Casimir bounds for Cu₃Ni₃ as a triangle with a dangling site on each vertex

Sites 1, 2, 3 are Cu²⁺ (s = 1/2); sites 4, 5, 6 are Ni²⁺ (s = 1). H = Σ J Sᵢ·Sⱼ over 6 bonds (model values, cm⁻¹):
J = 60 on 1–4, 2–5, 3–6
J = −20 on 1–2, 1–3, 2–3
Bound E₀, the lowest of its 216 energies, by splitting H into solvable pieces.

Bounds are rounded outwards (lower ones down, upper ones up). Gaps, the slack and its shares come from the printed numbers.

If H is a sum of pieces, E₀ is at least the sum of their lowest eigenvalues. S(A) sums the spins on the sites A, so S(A)² = Σ s(s+1) + 2Σ Sᵢ·Sⱼ. Two such spins of sizes a and b, coupled to c (written a ⊗ b → c), have S(A)·S(B) = [c(c+1) − a(a+1) − b(b+1)]/2. Images are under the 6 symmetries generated by (2 3)(5 6) and (1 2)(4 5).

Minimizing each bond, E₀ ≥ −3×20×(1/2)×(1/2) − 3×60×(1/2)×(1 + 1) = −195. Stars such as S₁·S(2,3,4) gain nothing. Triangles such as S(1,2,3)² gain nothing.

Any state's mean energy bounds E₀ from above. A collinear state with 4, 5, 6 down satisfies every bond and gives −3×30 − 3×5 = −105. In a coupled state Sᵢ acts as gᵢS(A) (projection theorem), with g = 1 at first. Joining A to B adds the energy K times the product S(A)·S(B), where K = Σ J gᵢgⱼ over the bonds between them:
  S₃ with S₆, 1/2 ⊗ 1 → 1/2: product (0.75 − 0.75 − 2)/2 = −1, K = 60, energy −60; g scales by (0.75 − 1)/0.75 = −1/3 and 4/3.
  S₁ with S₄, 1/2 ⊗ 1 → 1/2: product (0.75 − 0.75 − 2)/2 = −1, K = 60, energy −60; g scales by (0.75 − 1)/0.75 = −1/3 and 4/3.
  S₂ with S₅, 1/2 ⊗ 1 → 1/2: product (0.75 − 0.75 − 2)/2 = −1, K = 60, energy −60; g scales by (0.75 − 1)/0.75 = −1/3 and 4/3.
  S(1,4) with S(2,5), 1/2 ⊗ 1/2 → 1: product (2 − 0.75 − 0.75)/2 = 0.25, K = −20×(−1/3)×(−1/3) = −20/9, energy −5/9; g scales by 1/2 and 1/2.
  S(1,2,4,5) with S(3,6), 1 ⊗ 1/2 → 3/2: product (3.75 − 2 − 0.75)/2 = 0.5, K = −2×20×(−1/3)×(−1/6) = −20/9, energy −10/9.
So E₀ ≤ −3×60 − 5/9 − 10/9 = −545/3, with S = 3/2.

method | certified E₀ | relative gap to −183.26
6 bonds | ≥ −195.00 | 6.4%
+ 12 stars | ≥ −195.00 | 6.4%
+ 1 triangle | ≥ −195.00 | 6.4%
+ mixtures of S(A)², S(B)², S(A)·S(B) (<0.1 s) | ≥ −195.00 | 6.4%
SDP, ⟨O†O⟩ ≥ 0 for O linear in the spins (4 moments, <0.1 s) | ≥ −265.46 | 45%
SDP, O quadratic (21 moments, <0.1 s) | ≥ −183.42 | 0.087%
collinear | ≤ −105.00 | 43%
coupled | ≤ −181.66 | 0.87%
diagonalization (blocks ≤ 17, <0.1 s) | −183.27 to −183.26 | 0

Uncertified ⟨Sᵢ·Sⱼ⟩, averaged over images, in the ground state (coupled state in brackets): 0.080 (0.028) on 1–2, −0.992 (−1.000) on 1–4. The last split's slack, −183.26 + 195 = 11.74, divides among its pieces by how far their means in that state (from unrounded correlations) exceed their minima:
piece | mean | minimum | share with images
−20 S₁·S₂ | −1.6 | −5 | 87%
60 S₁·S₄ | −59.49 | −60 | 13%

Diagonalization finds S = 3/2 for the ground state. It puts other total spins, led by 1/2, above −179.68, so at least 3.58 cm⁻¹ higher.